A one-dimensional mixture of three Bose gases and one Fermi gas with contact repulsion

Spinless particles fill an infinite line, with ħ = 1, total density 1 and pair potentials λc δ(x − x′). We bound the ground-state energy per particle, E, at λ = 0.02, 0.1, 0.5 and 2.

Species | Density | Mass | c with A | c with B | c with C | c with D
A (boson) | 0.4 | 1 | 8 | 7 | 1 | 1
B (boson) | 0.2 | 2 | 7 | 8 | 4 | 0
C (boson) | 0.3 | 1 | 1 | 4 | 5 | 1
D (fermion) | 0.1 | 0.5 | 1 | 0 | 1 | –

Bounds on E and e(γ) are rounded outwards (lower ones down, upper ones up). Gaps come from the printed numbers.

A Lieb–Liniger gas of density n, inverse mass μ and coupling g has the energy density μn³e(γ)/2, with γ = g/(μn). Here e rises from γ at weak coupling to π²/3, and is enclosed from its integral equation, at the unrounded γ. The lowest state of any symmetry is bosonic, so this is a lower bound for any set of species that share μ and g. Split H into such pieces, where the μ's of those that hold a species add to at most its 1/mass, and the g's of those that hold a pair to at most its λc. The pieces' energies add to a lower bound. Like fermions never meet, so their coupling counts as ∞.

λ | Piece | n | μ | g | γ | e(γ) ≥ | Energy
0.02 | ABC | 0.9 | 0.092 | 0.02 | 0.242 | 0.1949 | 0.00654
0.02 | AB | 0.6 | 0.36 | 0.119 | 0.551 | 0.3968 | 0.01543
0.02 | AD | 0.5 | 0.14 | 0.02 | 0.286 | 0.2261 | 0.00198
0.02 | BC | 0.5 | 0.0475 | 0.0209 | 0.880 | 0.5789 | 0.00172
0.02 | CD | 0.4 | 0.1 | 0.02 | 0.500 | 0.3659 | 0.00117
0.02 | A | 0.4 | 0.408 | 0.001 | 0.00613 | 0.005926 | 0.00008
0.02 | B | 0.2 | 0.0005 | 0.0001 | 1.00 | 0.6391 | 1×10⁻⁶
0.02 | C | 0.3 | 0.7605 | 0.0391 | 0.171 | 0.1431 | 0.00147
0.02 | D | 0.1 | 1.76 | ∞ | ∞ | 3.289 | 0.00289
So E ≥ 0.0312. Unused coupling: AB 0.001, BC 0.0391.
0.1 | ABC | 0.9 | 0.11 | 0.1 | 1.01 | 0.6440 | 0.02582
0.1 | AB | 0.6 | 0.34 | 0.575 | 2.82 | 1.303 | 0.04785
0.1 | AD | 0.5 | 0.42 | 0.1 | 0.476 | 0.3512 | 0.00922
0.1 | BC | 0.5 | 0.05 | 0.125 | 5.00 | 1.768 | 0.00553
0.1 | CD | 0.4 | 0.3 | 0.1 | 0.833 | 0.5547 | 0.00533
0.1 | A | 0.4 | 0.13 | 0.025 | 0.481 | 0.3541 | 0.00147
0.1 | C | 0.3 | 0.54 | 0.175 | 1.08 | 0.6778 | 0.00494
0.1 | D | 0.1 | 1.28 | ∞ | ∞ | 3.289 | 0.00210
So E ≥ 0.1022. Unused coupling: AB 0.025, BC 0.175.
0.5 | ABC | 0.9 | 0.17 | 0.5 | 3.27 | 1.420 | 0.0880
0.5 | AB | 0.6 | 0.33 | 2.4 | 12.1 | 2.441 | 0.0870
0.5 | AD | 0.5 | 0.29 | 0.5 | 3.45 | 1.463 | 0.0265
0.5 | CD | 0.4 | 0.33 | 0.5 | 3.79 | 1.539 | 0.0163
0.5 | A | 0.4 | 0.21 | 0.6 | 7.14 | 2.058 | 0.0138
0.5 | C | 0.3 | 0.5 | 1.5 | 10.0 | 2.310 | 0.0156
0.5 | D | 0.1 | 1.38 | ∞ | ∞ | 3.289 | 0.0023
So E ≥ 0.249. Unused coupling: AB 0.6, BB 1.1, BC 1.5.
2 | ABC | 0.9 | 0.2 | 0.96 | 5.33 | 1.822 | 0.1328
2 | ACD | 0.8 | 0.37 | 1.04 | 3.51 | 1.478 | 0.1400
2 | AB | 0.6 | 0.298 | 13.04 | 72.9 | 3.116 | 0.1003
2 | AD | 0.5 | 0.13 | 0.96 | 14.8 | 2.562 | 0.0208
2 | CD | 0.4 | 0.3 | 0.96 | 8.00 | 2.146 | 0.0206
2 | B | 0.2 | 0.002 | 2 | 5000 | 3.287 | 0.00003
2 | C | 0.3 | 0.13 | 7.04 | 181 | 3.218 | 0.0056
2 | D | 0.1 | 1.2 | ∞ | ∞ | 3.289 | 0.0020
So E ≥ 0.422. Unused coupling: BC 7.04.

From above, a group of species shares one Lieb–Liniger wavefunction, with μ averaged over its particles and g over its pairs. Groups that overlap are independent, and add the mean field λc n n′ for each two of their species. Separate domains divide the line; n is then the density inside one, and its energy is weighted by its share.

λ | Group | Domain (share) | n | μ | g | γ | e(γ) ≤ | Energy
0.02 | AB | 1 (1) | 0.6 | 5/6 | 34/225 | 0.302 | 0.2376 | 0.02138
0.02 | C | 1 (1) | 0.3 | 1 | 0.1 | 0.333 | 0.2589 | 0.00350
0.02 | D | 1 (1) | 0.1 | 2 | ∞ | ∞ | 3.290 | 0.00329
Mean field adds 0.00860, so E ≤ 0.0368.
0.1 | A | 1 (0.74) | 20/37 | 1 | 0.8 | 1.48 | 0.8542 | 0.04992
0.1 | C | 1 (0.74) | 15/37 | 1 | 0.5 | 1.23 | 0.7484 | 0.01845
0.1 | D | 1 (0.74) | 5/37 | 2 | ∞ | ∞ | 3.290 | 0.00601
0.1 | B | 2 (0.26) | 10/13 | 0.5 | 0.8 | 2.08 | 1.078 | 0.03189
Mean field adds 0.02568, so E ≤ 0.1320.
0.5 | A | 1 (0.7) | 4/7 | 1 | 4 | 7.00 | 2.043 | 0.1334
0.5 | C | 1 (0.7) | 3/7 | 1 | 2.5 | 5.83 | 1.896 | 0.0522
0.5 | B | 2 (0.3) | 2/3 | 0.5 | 4 | 12.0 | 2.435 | 0.0541
0.5 | D | 2 (0.3) | 1/3 | 2 | ∞ | ∞ | 3.290 | 0.0366
Mean field adds 0.0857, so E ≤ 0.362.
2 | A | 1 (0.74) | 20/37 | 1 | 16 | 29.6 | 2.889 | 0.1688
2 | C | 1 (0.74) | 15/37 | 1 | 10 | 24.7 | 2.819 | 0.0695
2 | B | 2 (0.26) | 10/13 | 0.5 | 16 | 41.6 | 2.996 | 0.0886
2 | D | 2 (0.26) | 5/13 | 2 | ∞ | ∞ | 3.290 | 0.0487
Mean field adds 0.3243, so E ≤ 0.700.

Method | λ = 0.02 | λ = 0.1 | λ = 0.5 | λ = 2
E ≥, pieces of one species (0.03 s per λ) | 0.0182 | 0.0537 | 0.112 | 0.144
E ≥, pieces of up to two species (0.09 s) | 0.0303 | 0.0994 | 0.238 | 0.366
E ≥, pieces of up to three species (0.1 s) | 0.0312 | 0.1022 | 0.249 | 0.422
E ≥, pieces of up to four species (0.1 s) | 0.0312 | 0.1022 | 0.249 | 0.422
E ≤, all independent | 0.0381 | 0.1528 | 0.608 | 2.125
E ≤, one group | 1.6450 | 1.6450 | 1.645 | 1.645
E ≤, all apart | 0.1005 | 0.3087 | 0.792 | 1.255
E ≤, best grouping | 0.0368 | 0.1320 | 0.362 | 0.700
best gap/upper bound | 15% | 23% | 31% | 40%